Grand potential of free fermions on the medial martini lattice at T = 1

The infinite medial martini lattice has sites A to F in each cell (r₁,r₂). The bonds are A–B, A–C, A–E(1,−1), A–F(0,−1), B–C, B–D, B–E, C–D, C–F, D–E, D–F, E–F(−1,0) and their translates, where a bare letter means cell 0. Spinless fermions hop with the one-particle matrix h, whose elements are −1 on every bond, at zero chemical potential. With Boltzmann's constant 1, bound W = −T ln 2 − Ω, where Ω is the grand potential per site.

Bounds are rounded outwards (lower ones down, upper ones up), and the gaps between them come from the printed numbers.

Over h's eigenvalues ε, Ω = ⟨ε⟩/2 − T⟨ln 2cosh(ε/2T)⟩. So W is the mean of g(x) = ln cosh((1/2)√x) over the spectrum of x = h². As a sum of T ln(1 + x/ν²) over Matsubara frequencies ν, g has derivatives of alternating sign. The largest absolute row sum of h is 4, so x ≤ 16.

Summing the squares in a row of hᵏ gives the diagonal of h²ᵏ.
At A, E and F, h²: 4×1² = 4; h⁴: 4² + 2² + 10×1² = 30; h⁶: 2×8² + 2×7² + 2×4² + 2×3² + 6×2² + 8×1² = 308; h⁸: 30² + 22² + 2×19² + 2×15² + 2×14² + 4×12² + 2×6² + 8×4² + 16×1² = 3740.
At B, C and D, h²: 4×1² = 4; h⁴: 4² + 3×2² + 6×1² = 34; h⁶: 2×9² + 2×8² + 6² + 4² + 6×2² + 8×1² = 374; h⁸: 34² + 2×27² + 22² + 2×19² + 4×12² + 2×6² + 8×3² + 8×2² + 8×1² = 4580.

For k = 0, 1, …, the moments mₖ = ⟨xᵏ⟩ begin 1, 4, 32, 341, 4160, 53984, 724141, 9930960. The means of (16 − x)xᵏ begin 12, 32, 171, 1296, 12576, 139603.

A Gauss, Radau or Lobatto rule replaces the spectrum by a few weighted nodes with the same moments up to order K, fixing none, one or both ends of x's range as nodes. The others are the roots of a polynomial that is orthogonal under the weight which vanishes at those ends. The rule integrates a Hermite interpolant of g, whose remainder has one sign, so rules with a node at 0 give lower bounds and the others upper bounds.
K = 1: Lobatto gives (3/4) g(0) + (1/4) g(16), so W ≥ 0.331.
   Gauss gives g(4), so W ≤ 0.434.
K = 2: Radau gives (1/2) g(0) + (1/2) g(8), so W ≥ 0.389.
   Radau gives (9/10) g(8/3) + (1/10) g(16) ≈ 0.272 + 0.133, so W ≤ 0.405.
K = 3: Lobatto gives (257/684) g(0) + 0.56195 g(171/32) + (85/1364) g(16) ≈ 0 + 0.31310 + 0.08257, so W ≥ 0.3956.
   Gauss, from the roots of 16x² − 213x + 340, gives 0.77660 g(1.8546) + 0.22340 g(11.458) ≈ 0.16763 + 0.23069, so W ≤ 0.3984.
K = 4: Radau, from the roots of 340x² − 5728x + 16839, gives 0.2855 g(0) + 0.575326 g(3.79434) + 0.1392061 g(13.05272) ≈ 0 + 0.238236 + 0.158681, so W ≥ 0.39691.
   Radau, from the roots of 1028x² − 10080x + 12231, gives 0.675572 g(1.41864) + 0.2823 g(8.387) + 0.042123 g(16) ≈ 0.113323 + 0.228279 + 0.055813, so W ≤ 0.39742.
K = 5: Lobatto, from the roots of 4077x² − 60272x + 156960, gives 0.2596 g(0) + 0.567001 g(3.37444) + 0.149743 g(11.4090) + 0.023642 g(16) ≈ 0 + 0.211577 + 0.154126 + 0.031326, so W ≥ 0.397029.
   Gauss, from the roots of 4807x³ − 93604x² + 406080x − 268179, gives 0.486178 g(0.802866) + 0.3981485 g(5.133527) + 0.11567323 g(13.536043) ≈ 0.0472421 + 0.2143770 + 0.1354941, so W ≤ 0.397114.
K = 6: Radau, from the roots of 268179x³ − 7037828x² + 53244608x − 104888187, gives 0.2447 g(0) + 0.5408700 g(3.069912) + 0.1347782 g(8.969994) + 0.079603428 g(14.203118) ≈ 0 + 0.1854222 + 0.1149895 + 0.0966404, so W ≥ 0.397052.
   Radau, from the roots of 1955949x³ − 32597180x² + 111401280x − 43802757, gives 0.374758 g(0.451140) + 0.4757978 g(4.096328) + 0.1311772 g(12.11819) + 0.01826734 g(16) ≈ 0.0207478 + 0.2107435 + 0.1413725 + 0.0242043, so W ≤ 0.397069.

Gaps are relative to the last row's midpoint, W ≈ 0.397.
K | W ≥ | W ≤ | gap/W
6 | 0.397052 | 0.397069 | 0.0043%
7 | 0.3970585 | 0.3970619 | 0.00086%
8 | 0.39706032 | 0.39706097 | 0.00016%
9 | 0.39706052 | 0.39706066 | 3.5×10⁻⁵%
These rules and 20 exact moments took 0.2 s. The high-temperature series begins 1/2 − 1/6 + 341/2880 − 221/2016 ≈ 0.3421. Over a range of T, K = 8 gives:
T | W ≥ | W ≤
4 | 0.122505 | 0.122506
2 | 0.232186 | 0.232187
1 | 0.397060 | 0.397061
1/2 | 0.57261 | 0.57281
1/4 | 0.6981 | 0.7018

Now reverse the hopping's sign on the A–B and C–F bonds.
At A and F, h²: 4×1² = 4; h⁴: 4² + 10×1² = 26; h⁶: 2×7² + 2×6² + 4×2² + 10×1² = 196.
At B and D, h²: 4×1² = 4; h⁴: 4² + 2² + 6×1² = 26; h⁶: 8² + 7² + 6² + 5² + 4×2² + 8×1² = 198.
At C, h²: 4×1² = 4; h⁴: 4² + 2² + 6×1² = 26; h⁶: 2×7² + 2×6² + 3×2² + 8×1² = 190.
At E, h²: 4×1² = 4; h⁴: 4² + 2² + 10×1² = 30; h⁶: 2×8² + 2×7² + 4² + 10×1² = 252.
The moments become 1, 4, 80/3, 205, 5056/3, 43072/3, …, first differing at m₂. With the same K for both models, it takes K = 3 to prove that this lowers Ω, by W ≥ 0.4045 against the old bound, W ≤ 0.3984.